A conformal image of the disc, of degree 11 and with twofold symmetry

The region is the image of |z| < 1 under f = z + 2z³/9 + 2z⁵/15 + z⁷/21 + z⁹/27 + z¹¹/33. Bound the lowest eigenvalue λ of the continuum −∇² with a hard wall.

Bounds are rounded outwards (lower ones down, upper ones up). Gaps and percentages come from the printed bounds.

Here f′ = 1 + 2z²/3 + 2z⁴/3 + z⁶/3 + z⁸/3 + z¹⁰/3. As (1 − z²)f′ = 1 − z²/3 − z⁶/3 − z¹²/3 has a positive real part, f is close-to-convex and so one-to-one (Kaplan). Pulled back to the disc, with z = r exp(iθ), the problem is −∇²ψ = λ|f′|²ψ. The area is π(1 + 4/27 + 4/45 + 1/63 + 1/81 + 1/99) ≤ 1.27536π, so with j = 2.4048255…, Faber–Krahn gives λ ≥ j²/1.27536 ≥ 4.534. The trial state 1 − r² gives λ ≤ 1/(1/6 + 1/135 + 2/945 + 1/4536 + 1/8910 + 1/15444) ≤ 5.663. The torsion function solves −∇²w₁ = |f′|² term by term:

source | term of w₁ | ∫source×w₁/π
1 | (1 − r²)/4 | 0.138978
4r⁴/9 | (1 − r⁶)/81 | 0.010709
4r⁸/9 | (1 − r¹⁰)/225 | 0.004376
r¹²/9 | (1 − r¹⁴)/1764 | 0.000594
r¹⁶/9 | (1 − r¹⁸)/2916 | 0.000373
r²⁰/9 | (1 − r²²)/4356 | 0.000256
4r²/3 × cos 2θ | (r² − r⁴)/9 × cos 2θ | 0.008491
8r⁶/9 × cos 2θ | 2(r² − r⁸)/135 × cos 2θ | 0.002359
4r¹⁰/9 × cos 2θ | (r² − r¹²)/315 × cos 2θ | 0.000648
2r¹⁴/9 × cos 2θ | (r² − r¹⁶)/1134 × cos 2θ | 0.000205
2r¹⁸/9 × cos 2θ | (r² − r²⁰)/1782 × cos 2θ | 0.000142
4r⁴/3 × cos 4θ | (r⁴ − r⁶)/15 × cos 4θ | 0.001967
4r⁸/9 × cos 4θ | (r⁴ − r¹⁰)/189 × cos 4θ | 0.000359
4r¹²/9 × cos 4θ | (r⁴ − r¹⁴)/405 × cos 4θ | 0.000227
2r¹⁶/9 × cos 4θ | (r⁴ − r¹⁸)/1386 × cos 4θ | 0.000078
2r⁶/3 × cos 6θ | (r⁶ − r⁸)/42 × cos 6θ | 0.000241
4r¹⁰/9 × cos 6θ | (r⁶ − r¹²)/243 × cos 6θ | 0.000102
4r¹⁴/9 × cos 6θ | (r⁶ − r¹⁶)/495 × cos 6θ | 0.000071
2r⁸/3 × cos 8θ | (r⁸ − r¹⁰)/54 × cos 8θ | 0.000100
4r¹²/9 × cos 8θ | (r⁸ − r¹⁴)/297 × cos 8θ | 0.000046
2r¹⁰/3 × cos 10θ | (r¹⁰ − r¹²)/66 × cos 10θ | 0.000038

The last column adds up to m₁ ≤ 0.17036. The disc with the same torsional rigidity πm₁ has a lower level (Kohler-Jobin), so λ ≥ j²/√(8m₁) ≥ 4.9537. Iterate −∇²wₙ₊₁ = |f′|²wₙ exactly, with mₙ = ∫|f′|²wₙ/π and m₀ = area/π. Then wₙ has the energy m₂ₙ₋₁/m₂ₙ, an upper bound, and the variance m₂ₙ₋₂/m₂ₙ − (m₂ₙ₋₁/m₂ₙ)². From below, Payne–Rayner's (∫ψ)² ≥ (4π/λ)∫ψ² gives λ²ⁿ⁺¹ ≥ 4/m₂ₙ, and Temple can use λ₂ ≥ 9.06, twice Faber–Krahn's bound (Krahn–Szegő).

n | m₂ₙ₋₁ | m₂ₙ | variance | Payne–Rayner | Temple | upper | Temple's gap/upper | time so far
1 | 0.1703580 | 0.03040061 | 10.55 | 5.0861 | 2.551 | 5.604 | 54% | 7 ms
2 | 0.005622654 | 0.001048033 | 0.225 | 5.2039 | 5.304 | 5.365 | 1.1% | 50 ms
3 | 0.0001957607 | 3.658925×10⁻⁵ | 0.0183 | 5.2458 | 5.3452 | 5.35023 | 0.094% | 0.2 s

The best mixtures of the first two, three and four iterates put λ in [5.319, 5.354], [5.34804, 5.34865] and [5.348601, 5.348605]. Against the last upper bound, Faber–Krahn is 15% too low, and Kohler-Jobin 7.4%.